Ground-state bootstrap of a star of quartic oscillators

On the whole of ℝ⁴, with ħ = 1, H = ½(p_x² + p_y² + p_z² + p_w²) + V and
  V = (x² + y² + z² + w²) + 0.1(x⁴ + y⁴ + z⁴ + w⁴) + 0.25[(x − w)⁴ + (x − y)⁴ + (x − z)⁴].
Bound the ground energy E₀ on both sides.

Bounds, including derived ones, are rounded outwards (lower ones down, upper ones up). Widths and growth factors come from the printed numbers, and keep two significant digits.

Expanded, V = 0.85x⁴ − x³y − x³z − x³w + 1.5x²y² + 1.5x²z² + 1.5x²w² − xy³ − xz³ − xw³ + 0.35y⁴ + 0.35z⁴ + 0.35w⁴ + x² + y² + z² + w². The ground state is invariant under (x, y, z, w) → (−x, −y, −z, −w), (z, w) → (w, z) and (y, z) → (z, y). The partial derivatives of V are
  V_x = 3.4x³ − 3x²y − 3x²z − 3x²w + 3xy² + 3xz² + 3xw² − y³ − z³ − w³ + 2x
  V_y = −x³ + 3x²y − 3xy² + 1.4y³ + 2y
  V_z = −x³ + 3x²z − 3xz² + 1.4z³ + 2z
  V_w = −x³ + 3x²w − 3xw² + 1.4w³ + 2w
Stationarity, ⟨[H, O]⟩ = 0, gives
  O = xp_x: ⟨p_x²⟩ = 3.4⟨x⁴⟩ − 3⟨x³y⟩ − 3⟨x³z⟩ − 3⟨x³w⟩ + 3⟨x²y²⟩ + 3⟨x²z²⟩ + 3⟨x²w²⟩ − ⟨xy³⟩ − ⟨xz³⟩ − ⟨xw³⟩ + 2⟨x²⟩
  O = yp_y: ⟨p_y²⟩ = −⟨x³y⟩ + 3⟨x²y²⟩ − 3⟨xy³⟩ + 1.4⟨y⁴⟩ + 2⟨y²⟩
  O = xp_y − yp_x: −⟨x⁴⟩ − 0.4⟨x³y⟩ + 3⟨x²yz⟩ + 3⟨x²yw⟩ − 1.6⟨xy³⟩ − 3⟨xyz²⟩ − 3⟨xyw²⟩ + ⟨y⁴⟩ + ⟨yz³⟩ + ⟨yw³⟩ = 0
  O = xp_z − zp_x: −⟨x⁴⟩ − 0.4⟨x³z⟩ + 3⟨x²yz⟩ + 3⟨x²zw⟩ − 3⟨xy²z⟩ − 1.6⟨xz³⟩ − 3⟨xzw²⟩ + ⟨y³z⟩ + ⟨z⁴⟩ + ⟨zw³⟩ = 0
  O = xp_w − wp_x: −⟨x⁴⟩ − 0.4⟨x³w⟩ + 3⟨x²yw⟩ + 3⟨x²zw⟩ − 3⟨xy²w⟩ − 3⟨xz²w⟩ − 1.6⟨xw³⟩ + ⟨y³w⟩ + ⟨z³w⟩ + ⟨w⁴⟩ = 0
So E₀ = ⟨ε⟩, with ε = 2.55x⁴ − 3x³y − 3x³z − 3x³w + 4.5x²y² + 4.5x²z² + 4.5x²w² − 3xy³ − 3xz³ − 3xw³ + 1.05y⁴ + 1.05z⁴ + 1.05w⁴ + 2x² + 2y² + 2z² + 2w².

Every state has ⟨O†O⟩ ≥ 0, and the ground state also has ⟨O†[H, O]⟩ ≥ 0, as O cannot lower its energy. For O = ∂_x + W, with a polynomial W, these are ⟨P⟩ ≥ 0 and ⟨N⟩ ≥ 0, where
  P = xV_x + W² − W_x, N = ½V_xx − 2WV_x + 0.5|∇W|², and likewise in the other variables.

From below:
  O = ∂_x + 1.9x − 0.15y − 0.15z − 0.15w: P₁ = 3.4x⁴ − 3x³y − 3x³z − 3x³w + 3x²y² + 3x²z² + 3x²w² − xy³ − xz³ − xw³ + 5.61x² − 0.57xy − 0.57xz − 0.57xw + 0.0225y² + 0.045yz + 0.045yw + 0.0225z² + 0.045zw + 0.0225w² − 1.9
  O = ∂_y − 0.15x + 1.6y − 0.01z − 0.01w: P₂ = −x³y + 3x²y² − 3xy³ + 1.4y⁴ + 0.0225x² − 0.48xy + 0.003xz + 0.003xw + 4.56y² − 0.032yz − 0.032yw + 0.0001z² + 0.0002zw + 0.0001w² − 1.6
  O = ∂_z − 0.15x − 0.01y + 1.6z − 0.01w: P₃ = −x³z + 3x²z² − 3xz³ + 1.4z⁴ + 0.0225x² + 0.003xy − 0.48xz + 0.003xw + 0.0001y² − 0.032yz + 0.0002yw + 4.56z² − 0.032zw + 0.0001w² − 1.6
  O = ∂_w − 0.15x − 0.01y − 0.01z + 1.6w: P₄ = −x³w + 3x²w² − 3xw³ + 1.4w⁴ + 0.0225x² + 0.003xy + 0.003xz − 0.48xw + 0.0001y² + 0.0002yz − 0.032yw + 0.0001z² − 0.032zw + 4.56w² − 1.6
  ε − 0.5P₁ − 0.5P₂ − 0.5P₃ − 0.5P₄ = 0.85x⁴ − x³y − x³z − x³w + 1.5x²y² + 1.5x²z² + 1.5x²w² − xy³ − xz³ − xw³ + 0.35y⁴ + 0.35z⁴ + 0.35w⁴ − 0.83875x² + 0.522xy + 0.522xz + 0.522xw − 0.29135y² + 0.0094yz + 0.0094yw − 0.29135z² + 0.0094zw − 0.29135w² + 3.35
This is 3.12 plus a sum of squares, whose exact Gram matrix has size 11.
Hence E₀ ≥ 3.12.

From above:
  O = ∂_x + 2.8x − 0.2y − 0.2z − 0.2w: N₅ = −19.04x⁴ + 18.16x³y + 18.16x³z + 18.16x³w − 18x²y² − 2.4x²yz − 2.4x²yw − 18x²z² − 2.4x²zw − 18x²w² + 6.8xy³ + 1.2xy²z + 1.2xy²w + 1.2xyz² + 1.2xyw² + 6.8xz³ + 1.2xz²w + 1.2xzw² + 6.8xw³ − 0.4y⁴ − 0.4y³z − 0.4y³w − 0.4yz³ − 0.4yw³ − 0.4z⁴ − 0.4z³w − 0.4zw³ − 0.4w⁴ − 6.1x² − 2.2xy − 2.2xz − 2.2xw + 1.5y² + 1.5z² + 1.5w² + 4.98
  O = ∂_y − 0.2x + 2.1y: N₆ = −0.4x⁴ + 5.4x³y − 13.8x²y² + 13.16xy³ − 5.88y⁴ + 1.5x² − 2.2xy − 6.3y² + 3.225
  O = ∂_z − 0.2x + 2.1z: N₇ = −0.4x⁴ + 5.4x³z − 13.8x²z² + 13.16xz³ − 5.88z⁴ + 1.5x² − 2.2xz − 6.3z² + 3.225
  O = ∂_w − 0.2x + 2.1w: N₈ = −0.4x⁴ + 5.4x³w − 13.8x²w² + 13.16xw³ − 5.88w⁴ + 1.5x² − 2.2xw − 6.3w² + 3.225
  −ε − 0.22N₅ − 0.27N₆ − 0.27N₇ − 0.27N₈ = 1.9628x⁴ − 2.4532x³y − 2.4532x³z − 2.4532x³w + 3.186x²y² + 0.528x²yz + 0.528x²yw + 3.186x²z² + 0.528x²zw + 3.186x²w² − 2.0492xy³ − 0.264xy²z − 0.264xy²w − 0.264xyz² − 0.264xyw² − 2.0492xz³ − 0.264xz²w − 0.264xzw² − 2.0492xw³ + 0.6256y⁴ + 0.088y³z + 0.088y³w + 0.088yz³ + 0.088yw³ + 0.6256z⁴ + 0.088z³w + 0.088zw³ + 0.6256w⁴ − 1.873x² + 1.078xy + 1.078xz + 1.078xw − 0.629y² − 0.629z² − 0.629w² − 3.70785
This is −4.27 plus a sum of squares, whose exact Gram matrix has size 11.
Hence E₀ ≤ 4.27.

Give weight 1 to x, y, z and w and weight 2 to each momentum. Both conditions, for all O up to a total weight, and stationarity, for products of two such O, form a semidefinite program in the moments. Its least and greatest ⟨H⟩ bound E₀, and its duals are checked exactly. The width between the bounds is relative to the zero-point energy, E₀ − min V ≈ 3.51.

constraints | free moments | lower | upper | width | seconds
⟨V⟩ with position moments only | 15 | 0 | none | — | 0.05
weight 2, without ⟨O†[H, O]⟩ ≥ 0 | 14 | 3.16 | none | — | 0.07
weight 2 (19 operators) | 14 | 3.16 | 4.08 | 0.26 | 0.1
weight 3 (55 operators) | 42 | 3.5128 | 3.537 | 0.0069 | 0.5
weight 4 (140 operators) | 101 | 3.5142817 | 3.51445 | 4.8×10⁻⁵ | 5

Trial states give E₀ ≤ 3.590 (Hartree product) and E₀ ≤ 3.5142868 (15 oscillator states a variable). The bootstrap's upper bound passes the first at weight 3.

With constraints left out at weight 3, each bound's distance from the opposite end of the best interval, [3.5142817, 3.5142868], grows by the factor in brackets:

restriction | lower | upper
momenta appear in no product | 3.5089 (×3.6) | 3.98 (×20)
no O above weight 2 mixes variables | 3.39 (×84) | 3.72 (×9.1)
⟨O†O⟩ only without momenta | 2.01 (×1000) | 4.00 (×21)
⟨O†[H, O]⟩ ≥ 0 only to weight 2, stationarity kept | 3.16 (×240) | 4.08 (×25)
no O of weight 3 acts on y, z or w | 3.25 (×180) | 3.93 (×18)

The same constraints bound other means. The further columns are uncertified.

mean of | certified at weight 3 | a loose optimum at weight 2, without ⟨O†[H, O]⟩ ≥ 0 | Hartree product state
x² | [0.2211, 0.2251] | 0.2618 | 0.20
y² | [0.2732, 0.2765] | 0.31 | 0.26
xy | [0.0348, 0.0364] | 0.025 | 0 within 10⁻⁴
zw | [0.0082, 0.0099] | 0.0039 | 0 within 10⁻⁴
x⁴ | [0.1449, 0.1512] | 0.2147 | 0.11
p_x² | [1.191, 1.207] | 0.98 | 1.26

The loose optimum has ⟨x⁴⟩/⟨x²⟩² = 3.13, while the true ratio is in [2.85, 3.10]. The covariance of x and y is in [0.0348, 0.0364], so they are correlated. The variance of x is at least 0.221, so the dipole sum rule makes its polarizability at least 4 × 0.221² ≥ 0.195.